How much frustration a ferromagnet on a modulated body-centred cubic lattice survives, J = (−1, J₂, −0.5, −1)

Spins 1/2 sit on an infinite body-centred cubic lattice with a periodic pattern of couplings. Its 3D cell has four sites (A1, A2, B1, B2), and B1(−1,−1,−1) is B1 shifted by (−1,−1,−1) cells. Each cell's 16 bonds form four symmetry classes:
class 1, J₁ = −1: A1–B1, A1–B1(−1,−1,−1), A2–B2, A2–B2(0,1,0) (making chains)
class 2, J₂ > 0: B1–B2, B1–B2(0,1,0), B1–B2(0,0,−1), B1–B2(1,1,0) (making a connected net)
class 3, J₃ = −0.5: A1–B1(−1,0,0), A1–B1(−1,−1,0), A2–B2(−1,0,0), A2–B2(0,1,1) (making chains)
class 4, J₄ = −1: A1–A2, A1–A2(0,0,−1), A1–A2(0,−1,−1), A1–A2(−1,−1,−1) (making a connected net)
H = Σ J Sᵢ·Sⱼ counts each bond once, with ħ = 1. Bound J₂*, the largest J₂ at which the fully polarized state is a ground state.

Bounds are rounded outwards (lower ones down, upper ones up). Gaps come from the printed bounds.

Let p₁, p₂, p₃, p₄ average the singlet projector Π = 1/4 − S·S by class. A cell's energy exceeds the polarized state's by 4p₁ − 4J₂p₂ + 2p₃ + 4p₄. Three spins obey aΠ₁₂ + bΠ₂₃ ≥ Π₁₃/(1/a + 1/b) for a, b > 0, like conductances in series. The path B1–A1(1,1,1)–A2(1,0,0)–B2 spans a class-2 bond. Sharing each ferromagnetic coupling among that path's symmetry copies gives 1 to its one class-1 bond, 1/2 to its one class-3 bond and 1 to its one class-4 bond. So J₂* ≥ 1/(1 + 2 + 1) = 1/4.

To test a magnon, tilt the spins by small angles proportional to u = 0, 3, −4, 7 on A1, A2, B1, B2 in every cell. A bond's Π is then proportional to (Δu)², and by class Σ(Δu)² is 4 × 4² = 64, 4 × 11² = 484, 4 × 4² = 64 and 4 × 3² = 36. So J₂* ≤ (64 + 0.5 × 64 + 36)/484 = 3/11 < 0.273.

A search for compact bound states of two, three or four magnons found none that beats one magnon.

Spread the coefficients of 4p₁ − 4J₂p₂ + 2p₃ + 4p₄ over a cluster to make an operator W, perhaps with added terms whose weights cancel over equivalent places. If W ≥ 0, then summing its symmetry copies shows that no state lies below the polarized one, so J₂* ≥ J₂. Here is one of 12 clusters tried with tuned weights, the best trade-off of bound and simplicity in its size range:
I, a square with two of its 20 neighbours: A1, A2, B2, B1, A1(1,1,1), A2(0,−1,−1)
The table has the best J₂ at which a search by Newton's method certified each, to 0.001, with the number of free weights in brackets.
cluster | sites | equal weights | tuned weights | added pair terms | added four-site terms | gap relative to 0.273 | seconds
I | 6 | 0.248 | 0.272 (4) | 0.272 (6) | 0.272 (12) | 0.37% | 0.2

At J₂ = 0.27, number the sites of I from 1 to 6 and share out these weights evenly:
Π, class 1, total 4: 2.2 over 1–4; 1 over 2–3; 0.8 over 4–5
Π, class 2, total −1.08: −1.08 over 3–4
Π, class 3, total 2: 2 over 3–6
Π, class 4, total 4: 0.2 over 1–2; 2.7 over 1–6; 1.1 over 2–5
Interval Cholesky factorization proves W ≥ 0.0092 outside the polarized multiplet, where it vanishes, so J₂* ≥ 0.27. The table's 0.272 comes from a separate certificate at that J₂, with the weights tuned to seven decimals.

The best lower bound is the table's entry for I with tuned weights, whose certificate isn't printed. So 0.272 ≤ J₂* ≤ 0.273. The two sides are only 0.001 apart.